A lower bound from overlapping impurity models for a heptagonal antiprism in the Hubbard model

The 14 sites have one orbital each, and the 28 bonds are 1–2–…–14, 1–3, 1–13, 1–14, 2–4, 2–14, 3–5, 4–6, 5–7, 6–8, 7–9, 8–10, 9–11, 10–12, 11–13 and 12–14. The Hamiltonian is H = −t Σ hᵢⱼ + U Σ nᵢ↑nᵢ↓, where hᵢⱼ = Σσ (c†ᵢσ cⱼσ + h.c.) hops along a bond. Here t = 1 and U = 6, so energies are in units of t.

We bound E₀, the lowest energy of this finite lattice model with 14 electrons, by writing H as small impurity models plus free electrons.

Bounds are rounded outwards (lower ones down, upper ones up). Gaps and their percentages come from the printed numbers.

The one-electron levels are −4, −3.049 (twice), −0.802 (twice), 0, 0.555 (twice), 1.357 (twice), 1.692 (twice) and 2.247 (twice), so 14 free electrons leave an open shell, with two in the two orbitals at 0.555. The best determinant found, which breaks spin symmetry with |n↑ − n↓| up to 0.89, gives −6.362 and a matrix-product state of bond dimension 320 gives E₀ ≤ −7.812. The difference, 1.450, serves as the correlation energy.

Let P be the spin-summed density matrix of free electrons at a temperature τ. For τ = 2, the best of seven tried for single sites, the chemical potential is 0.11 and the occupations, each rounded from its full value, are 1.77, 1.66 (×2), 1.22 (×2), 1.03, 0.89 (×2), 0.70 (×2), 0.62 (×2) and 0.51 (×2). In P, site i is tied to just one other orbital, its bath fᵢ ∝ Σ Pᵢⱼcⱼ over j ≠ i. Since 6n↑n↓ = 3(n − 1)² + 3(n − 1), we take from H, for each site, the two-orbital piece 3(nᵢ − 1)² − vΣσ(c†ᵢσfᵢσ + h.c.) + a(nᵢ − 1) + b(Σσ f†ᵢσfᵢσ − 1), with fᵢ normalized. What remains has no interaction, and the lowest energies of all the parts add up to a lower bound, although the fᵢ overlap. A piece's lowest energy is taken over all electron numbers. Below, fᵢ is row i of 100P, rounded and without its smallest entries, for the first of the equivalent sites; v, a and b are tuned; and the slack is the piece's mean in the symmetry-averaged trial state less its bound.

sites | fᵢ ∝ | v | a | b | energy ≥ | slack
1, 2, 3, 4, 5, 6, 7, 8, 9, 10, 11, 12, 13, 14 | 21c₂ + 21c₃ + 21c₁₃ + 21c₁₄ − 2c₄ − 2c₁₂ | 0.72 | −0.4 | −0.41 | −0.5794 | 0.220

The 14 pieces add up to at least −8.1116. H's one-body matrix less theirs has eigenvalues e = 0.394 (twice), 0.433 (twice), 0.541, 0.614 (twice), 0.617, 1.024 (twice), 1.108 (twice) and 1.519 (twice), and the remainder is Σ e(n − 1) over those orbitals. With 14 electrons Σ e(n − 1) is at least −4.496, so E₀ ≥ −4.496 − 8.1116 = −12.6076. The 14 pieces' slacks add up to 3.080, which is 64% of the 4.7956 between this and the upper bound.

With P unrounded, τ sets how far the baths reach. A piece can also be a bond with its baths (orthogonalized to it and each other), any one-body terms and tuned shares of U. Each bound is found and verified in about 0.04 s for sites and 0.3 s for bonds, and gaps are shares of the correlation energy.

τ | neighbours' share of Σ Pᵢⱼ², i ≠ j | E₀ ≥ from 14 sites | gap | E₀ ≥ from 28 bonds | gap
0.1 | 78% | −15.195 | 509% | −12.914 | 352%
0.2 | 79% | −14.911 | 490% | −12.780 | 343%
0.3 | 81% | −14.404 | 455% | −12.586 | 329%
0.5 | 86% | −13.698 | 406% | −12.157 | 300%
0.7 | 91% | −13.249 | 375% | −11.647 | 264%
1 | 96% | −12.732 | 339% | −10.927 | 215%
2 | 99% | −12.365 | 314% | −10.803 | 206%

At τ = 2, the 56 connected triples with their baths (up to six orbitals, 17 s) give E₀ ≥ −9.733, a gap of 132%. Without baths, the bounds and gaps are −22.294 (999%) for sites, −19.908 (834%) for bonds, −15.460 (527%) for triples and −12.914 (352%) for connected sets of four. At best, −9.733 ≤ E₀ ≤ −7.812. At other U, the best of those temperatures give:

U | best determinant | E₀ ≤ | τ | E₀ ≥ from sites | gap | τ | E₀ ≥ from bonds | gap
2 | −15.436 | −16.010 | 2 | −17.839 | 319% | 1 | −17.239 | 214%
4 | −9.152 | −11.126 | 2 | −14.607 | 176% | 1 | −13.358 | 113%
8 | −4.864 | −6.149 | 2 | −10.682 | 353% | 2 | −8.843 | 210%